Contact forces on a line: energy bounds for AAABBB with masses 1 : 1

Particles on a continuous line, at zero total momentum, have H = Σpᵢ²/2mᵢ − Σgᵢⱼ δ(xᵢ − xⱼ), with ħ = 1, masses m_A = 1 and m_B = 1, and couplings g_AA = 3, g_AB = 4 and g_BB = 1. Like particles are bosons. Bound the bottom E of the spectrum of AAABBB, and test its stability.

Bounds given as decimals are rounded outwards (lower ones down, upper ones up), and decimal values of ε down. Percentages come from the printed numbers.

Pairs. If the kinetic energy is shared out as Σaᵢⱼpᵢⱼ², with pᵢⱼ conjugate to xᵢ − xⱼ, each attractive pair contributes at least −g²/4a. With μ the reduced mass, the naive a = 1/(10μ) drops the pairs' overall motion, and Hall and Post's a = (mᵢ + mⱼ)/(2μΣm) does not. Their optimized version also mixes spectators' momenta into each pᵢⱼ (particles are numbered alphabetically). Percentages are gaps to the best upper bound, relative to its size.
The attractive pairs AA, AB and BB get a = (1/5, 1/5, 1/5) and E ≥ 3 × (−45/4) + 9 × (−20) + 3 × (−5/4) = −435/2 (137%), or a = (1/3, 1/3, 1/3) and E ≥ 3 × (−27/4) + 9 × (−12) + 3 × (−3/4) = −261/2 (42%). With p₁₂ = (p₁ − p₂)/2, p₁₄ = (p₁ − p₄)/2 + (1/38)(p₂ + p₃) + (3/38)(p₅ + p₆) and p₄₅ = (p₄ − p₅)/2, the shares can be a = (0.29296, 0.41637, 0.10841), rounded down, and E ≥ −116.43 (27%).

Orderings. Cut space into the orderings of the particles, and split each contact's g into shares y and y′ for the two orderings that meet there. In one ordering, give the particles numbers u that step up by y from left to right. Completing the squares |∂ᵢΨ + 2mᵢuᵢΨ|², with Σmu shifted to 0, absorbs those shares and leaves the energy ε = −2[Σmu² − (Σmu)²/Σm], so E ≥ min ε. One choice is y = g/2. Another is Barta's, 2mᵢuᵢ = −∂ᵢ ln ψ for ψ = exp(−Σκᵢⱼ|xᵢ − xⱼ|) with κ = μg, and then ε is ψ's local energy. Mirror images are counted together.
Here κ = 3/2 (AA), 2 (AB) and 1/2 (BB).
ordering | ε for y = g/2 | 2mu from ψ | its ε
AAABBB | −58 | −9, −6, −3, 5, 6, 7 | −118
AABABB | −314/3 | −9, −6, 1, 1, 6, 7 | −102
AABBAB | −254/3 | −9, −6, 1, 2, 5, 7 | −98
AABBBA | −158/3 | −9, −6, 1, 2, 3, 9 | −106
ABAABB | −98 | −9, −3, −2, 1, 6, 7 | −90
ABABAB | −140 | −9, −3, −2, 2, 5, 7 | −86
ABABBA | −98 | −9, −3, −2, 2, 3, 9 | −94
ABBAAB | −254/3 | −9, −3, −2, 2, 5, 7 | −86
BAAABB | −254/3 | −7, −5, −2, 1, 6, 7 | −82
BAABAB | −374/3 | −7, −5, −2, 2, 5, 7 | −78
Halving is limited by ABABAB, where u = (0, 2, 4, 6, 8, 10) and E ≥ −2[220 − 30²/6] = −140 (53%). Barta's choice is limited by AAABBB, and gives E ≥ −118 (29%).

Best shares. Maximizing min ε, with y + y′ ≥ g at each contact, is a convex problem, whose solution is rounded here. The last column compares its multipliers with the orderings' probabilities in the best one-term trial state, each rounded so that they add up to 1.
ordering | y | ε | probability
AAABBB | 1.5, 1.5, 3.231, 0.5, 0.5 | −92.10 | 0.086 / 0.072
AABABB | 1.5, 2.738, 0.769, 2.132, 0.5 | −92.06 | 0.096 / 0.087
AABBAB | 1.5, 2.921, 0.5, 1.868, 1.132 | −92.06 | 0.097 / 0.095
AABBBA | 1.5, 3.097, 0.5, 0.5, 2.868 | −92.07 | 0.083 / 0.080
ABAABB | 2.324, 1.262, 1.5, 2.313, 0.5 | −92.08 | 0.104 / 0.102
ABABAB | 2.454, 1.079, 1.762, 1.687, 1.25 | −92.10 | 0.107 / 0.110
ABABBA | 2.589, 0.903, 2, 0.5, 2.75 | −92.09 | 0.093 / 0.094
ABBAAB | 2.614, 0.5, 2.238, 1.5, 1.411 | −92.08 | 0.105 / 0.110
BAAABB | 1.676, 1.5, 1.5, 2.494, 0.5 | −92.07 | 0.112 / 0.120
BAABAB | 1.546, 1.5, 2, 1.506, 1.386 | −92.09 | 0.117 / 0.130
So E ≥ −92.10, and with six decimals in y, E ≥ −92.08 (0.32%, 0.09 s).

Upper bounds. The state exp(−Σ c × gap between neighbours) is continuous if each rate c depends only on the two groups that the gap separates, and an ordering then has weight Π1/c, as does its mirror image.
Barta's ψ has c = 9 (A|AABBB), 7 (B|AAABB), 15 (AA|ABBB), 12 (AB|AABB), 13 (BB|AAAB), 18 (AAA|BBB) and 14 (AAB|ABB), and the weighted mean of its ε gives E ≤ −3469/38. Rates (8.7, 7.4, 14, 12, 13, 17, 14) give −91.59, and a sum of six such terms gives −91.79 (11 s).

Result. The same method bounds the fragments, whose energies are the break-up thresholds. For the whole cluster, −92.08 ≤ E ≤ −91.79. The thresholds obey E(AAABB) ≥ −58.66, E(AABBB) ≥ −47.47, E(AABB) + E(AB) ≥ −32.64 and E(AAAB) + E(BB) ≥ −31.12, and the rest are no lower than the last, so AAABBB is stable by at least 33.